Bazley's bounds for two particles in a two-dimensional trap, with dipolar repulsion

Two particles in ℝ² have H = ½(p₁² + p₂² + r₁² + r₂²) + V in oscillator units, with V = 10/r³ at distance r. E is the lowest level with relative angular momentum 1 (as for polarized fermions) and an unexcited centre of mass.

Bounds are rounded outwards (lower ones down, upper ones up). Gaps and other percentages come from the printed numbers.

Write the state as f(r) times the free r exp(−r²/4). On f, H = 3 + K + V, and means ⟨…⟩ have the weight r³ exp(−r²/2). Here Krᵏ = k rᵏ − k(k + 2) rᵏ⁻², so Kr² = −8 + 2r² and Kr⁴ = −24r² + 4r⁴. ⟨Krᵏ⟩ = 0 and ⟨r⟩ = μ = (3/2)√(π/2) ≈ 1.879971 give ⟨r⁻³⟩ = (1/3)μ, ⟨r⁻¹⟩ = (1/3)μ, ⟨r²⟩ = 4, ⟨r³⟩ = 5μ, ⟨r⁴⟩ = 24, ⟨r⁵⟩ = 35μ, ⟨r⁶⟩ = 192, ⟨r⁷⟩ = 315μ, ⟨r⁸⟩ = 1920, ⟨r⁹⟩ = 3465μ and ⟨r¹¹⟩ = 45045μ.

K has eigenfunctions f₀ = 1, f₁ = 1 − (1/4)r² and f₂ = 1 − (1/2)r² + (1/24)r⁴, at 0, 2 and 4, and ⟨f₁²⟩ = ⟨1 − (1/2)r² + (1/16)r⁴⟩ = 1 − 2 + 3/2 = 1/2 and ⟨f₂²⟩ = ⟨1 − r² + (1/3)r⁴ − (1/24)r⁶ + (1/576)r⁸⟩ = 1 − 4 + 8 − 8 + 10/3 = 1/3. If P projects on the first n, Schwarz's inequality gives Bazley's V ≥ P(PV⁻¹P)⁻¹P. K plus this smaller operator is an n × n matrix with all other levels untouched, so its levels are lower bounds. V⁻¹ = r³/10 needs
⟨f₀|r³|f₀⟩ = ⟨r³⟩ = 5μ
⟨f₀|r³|f₁⟩ = ⟨r³ − (1/4)r⁵⟩ = 5μ − (35/4)μ = −(15/4)μ
⟨f₁|r³|f₁⟩ = ⟨r³ − (1/2)r⁵ + (1/16)r⁷⟩ = 5μ − (35/2)μ + (315/16)μ = (115/16)μ
⟨f₀|r³|f₂⟩ = ⟨r³ − (1/2)r⁵ + (1/24)r⁷⟩ = 5μ − (35/2)μ + (105/8)μ = (5/8)μ
⟨f₁|r³|f₂⟩ = ⟨r³ − (3/4)r⁵ + (1/6)r⁷ − (1/96)r⁹⟩ = 5μ − (105/4)μ + (105/2)μ − (1155/32)μ = −(155/32)μ
⟨f₂|r³|f₂⟩ = ⟨r³ − r⁵ + (1/3)r⁷ − (1/24)r⁹ + (1/576)r¹¹⟩ = 5μ − 35μ + 105μ − (1155/8)μ + (5005/64)μ = (565/64)μ.
Normalized, V⁻¹ ≈ [[0.9400, −0.9970, 0.2035], [−0.9970, 2.702, −2.231], [0.2035, −2.231, 4.979]], which is inverted before rounding.
n = 1 gives the level 10/(5μ) ≈ 1.064 < 2, so E − 3 ≥ 1.063.
For n = 2, inverting and adding K gives [[1.748, 0.645], [0.645, 2.608]], with lowest eigenvalue 2.178 − √(0.43² + 0.645²) ≈ 1.403 < 4, so E − 3 ≥ 1.402.
For n = 3, inverting and adding K gives [[2.223, 1.182, 0.439], [1.182, 3.216, 0.496], [0.439, 0.496, 4.405]], with lowest eigenvalue 1.434 < 6, so E − 3 ≥ 1.434.

From above, ⟨1/r³ − (1/4)/r⟩ = (1/3)μ − (1/12)μ = (1/4)μ and ⟨1/r³ − (1/2)/r + (1/16)r⟩ = (1/3)μ − (1/6)μ + (1/16)μ = (11/48)μ give the Ritz matrix [[6.267, 6.647], [6.647, 10.617]], with lowest eigenvalue 8.442 − √(2.175² + 6.647²) ≈ 1.448. Here are the bounds on E − 3, with gaps relative to V's shift of this level, about 1.44.
n | lower | upper | gap
1 | 1.063 | 6.267 | 361%
2 | 1.402 | 1.449 | 3.3%
4 | 1.4385 | 1.4427 | 0.29%
8 | 1.4394 | 1.4413 | 0.13%
16 | 1.43970 | 1.44013 | 0.030%
32 | 1.439891 | 1.439928 | 0.0026%
The last step divides the gap by 0.030/0.0026 ≈ 12, and 69% of the rest is the lower bound's, measured from the middle of the final enclosure. Inner projections and Rayleigh–Ritz on 24 powers of r, odd ones included (0.21 s), give 1.4399166571 ≤ E − 3 ≤ 1.4399166589. Altogether 4.4399166571 ≤ E ≤ 4.4399166589.